Projected repulsion in Ar¹⁴⁺

In atomic units and in the continuum, four electrons around a fixed charge 18 have H = Σ (pᵢ²/2 − 18/rᵢ) + Σ 1/rᵢⱼ, with six pairs. Bound the lowest energy E with 2 spins up and 2 down.

Final and intermediate bounds are rounded outwards (lower ones down, upper ones up). Gaps come from the printed bounds.

1. Bare shells. Without repulsion, E ≥ −162·(2 + 2/4) = −405, and the next bare level is 45/2 higher.

2. One projection. By convexity and Σ rᵢⱼ² ≤ 4Σ rᵢ², the repulsion V is at least 6^(3/2)/√(4Σ rᵢ²). For nuclear charge Z, Z²⟨r²⟩ is 3, 42 and 30 in 1s, 2s and 2p, so the bare ground states have Z²⟨Σ rᵢ²⟩ ≤ 2·3 + 2·42 = 90. By Cauchy–Schwarz, V is at least their projector times a credit of 1/max⟨1/V⟩ (Bazley), which lifts them and leaves the next level in place. The credit is at least 18·6^(3/2)/√(4·90) ≥ 13.94, so E ≥ −405 + min(13.94, 45/2) = −391.06.

3. Projections pair by pair. By Cauchy–Schwarz, 1/r₁₂ is at least the inverse of r₁₂'s matrix on the pair states with n ≤ 2, and zero on the rest. In each block of spin, angular momentum and parity, the elements of Zr₁₂ between the configurations named are at most, in magnitude,
¹S (1s², 1s2s, 2s², 2p²): [2.19, 0.64, 0.05, 0.24; 0.64, 6.18, 0.28, 0.84; 0.05, 0.28, 8.47, 1.89; 0.24, 0.84, 1.89, 6.84]
¹Pᵒ (1s2p, 2s2p): [5.11, 0.12; 0.12, 6.73]
¹Dᵉ (2p²): [7.07]
³S (1s2s): [6.27]
³Pᵉ (2p²): [7.22]
³Pᵒ (1s2p, 2s2p): [5.39, 0.57; 0.57, 8.91]
Each matrix is below the diagonal of its row sums, whose largest values are 3.12 for 1s², 7.94 for 1s2s, 5.96 for 1s2p, 10.69 for 2s², 9.48 for 2s2p and 9.81 for 2p². Inverting, each such pair repels by at least Z over that number.

4. Occupation numbers. The pairs repel by at least 5.769 (1s²), 2.267 (1s2s), 3.020 (1s2p), 1.683 (2s²), 1.898 (2s2p) and 1.834 (2p²). Any electron outside n ≤ 2 has at least −18 and is given no repulsion. So H is at least a function of the 1s, 2s and 2p occupations, and E is at least its minimum over those that the spins allow. The four lowest of the 27 choices are
1s² 2s²: −2·162 − 2·(81/2) + 5.769 + 4·2.267 + 1.683 = −388.48
1s² 2s¹ 2p¹: −2·162 − 2·(81/2) + 5.769 + 2·2.267 + 2·3.020 + 1.898 ≥ −386.76
1s² 2p²: −2·162 − 2·(81/2) + 5.769 + 4·3.020 + 1.834 ≥ −385.32
1s² 2s¹ with 1 at n ≥ 3: −2·162 − 81/2 − 18 + 5.769 + 2·2.267 ≥ −372.20
So E ≥ −388.48.

5. A determinant's repulsion. Fill 1s 2s with spin up and 1s 2s with spin down, all hydrogenic with charge ζ. In Slater integrals, ⟨V⟩ is
F⁰(1s,1s) + 4F⁰(1s,2s) + F⁰(2s,2s) − 2G⁰(1s,2s),
or ζ times 5/8 + 4·(17/81) + 77/512 − 2·(16/729) ≤ 1.57101.

6. The upper bound. ⟨H⟩ ≤ (5/4)ζ² − 43.42899ζ, and ζ ≈ 17.37 gives E ≤ −43.42899²/5 ≤ −377.21.

Result: −388.48 ≤ E ≤ −377.21. Relative to the trial energy's rise above step 1, 27.79, the gaps are 49.8% (one projection) and 40.6% (pair projections).

Second case. Projected repulsion in Cr²⁰⁺. Four electrons around a fixed charge 24 have H = Σ (pᵢ²/2 − 24/rᵢ) + Σ 1/rᵢⱼ, with six pairs.

1. Bare shells. Without repulsion, E ≥ −288·(2 + 2/4) = −720, and the next bare level is 40 higher.

2. One projection. The credit is at least 24·6^(3/2)/√(4·90) ≥ 18.59, so E ≥ −720 + min(18.59, 40) = −701.41.

3. Projections pair by pair. As in the last case.

4. Occupation numbers. The pairs repel by at least 7.692 (1s²), 3.022 (1s2s), 4.026 (1s2p), 2.245 (2s²), 2.531 (2s2p) and 2.446 (2p²). Any electron outside n ≤ 2 has at least −32 and is given no repulsion. The four lowest of the 27 choices are
1s² 2s²: −2·288 − 2·72 + 7.692 + 4·3.022 + 2.245 ≥ −697.98
1s² 2s¹ 2p¹: −2·288 − 2·72 + 7.692 + 2·3.022 + 2·4.026 + 2.531 ≥ −695.69
1s² 2p²: −2·288 − 2·72 + 7.692 + 4·4.026 + 2.446 ≥ −693.76
1s² 2s¹ with 1 at n ≥ 3: −2·288 − 72 − 32 + 7.692 + 2·3.022 ≥ −666.27
So E ≥ −697.98.

5. A determinant's repulsion. As in the last case.

6. The upper bound. ⟨H⟩ ≤ (5/4)ζ² − 58.42899ζ, and ζ ≈ 23.37 gives E ≤ −58.42899²/5 ≤ −682.78.

Result: −697.98 ≤ E ≤ −682.78. Relative to the trial energy's rise above step 1, 37.22, the gaps are 50.1% (one projection) and 40.8% (pair projections).

Third case. Projected repulsion in Ga²⁷⁺. Four electrons around a fixed charge 31 have H = Σ (pᵢ²/2 − 31/rᵢ) + Σ 1/rᵢⱼ, with six pairs.

1. Bare shells. Without repulsion, E ≥ −(961/2)·(2 + 2/4) = −1201.25, and the next bare level is 4805/72 higher.

2. One projection. The credit is at least 31·6^(3/2)/√(4·90) ≥ 24.01, so E ≥ −4805/4 + min(24.01, 4805/72) = −1177.24.

3. Projections pair by pair. As in the last case.

4. Occupation numbers. The pairs repel by at least 9.935 (1s²), 3.904 (1s2s), 5.201 (1s2p), 2.899 (2s²), 3.270 (2s2p) and 3.160 (2p²). Any electron outside n ≤ 2 has at least −961/18 and is given no repulsion. The four lowest of the 27 choices are
1s² 2s²: −2·(961/2) − 2·(961/8) + 9.935 + 4·3.904 + 2.899 = −1172.8
1s² 2s¹ 2p¹: −2·(961/2) − 2·(961/8) + 9.935 + 2·3.904 + 2·5.201 + 3.270 ≥ −1169.84
1s² 2p²: −2·(961/2) − 2·(961/8) + 9.935 + 4·5.201 + 3.160 ≥ −1167.36
1s² 2s¹ with 1 at n ≥ 3: −2·(961/2) − 961/8 − 961/18 + 9.935 + 2·3.904 ≥ −1116.78
So E ≥ −1172.8.

5. A determinant's repulsion. As in the last case.

6. The upper bound. ⟨H⟩ ≤ (5/4)ζ² − 75.92899ζ, and ζ ≈ 30.37 gives E ≤ −75.92899²/5 ≤ −1153.04.

Result: −1172.8 ≤ E ≤ −1153.04. Relative to the trial energy's rise above step 1, 48.21, the gaps are 50.2% (one projection) and 41.0% (pair projections).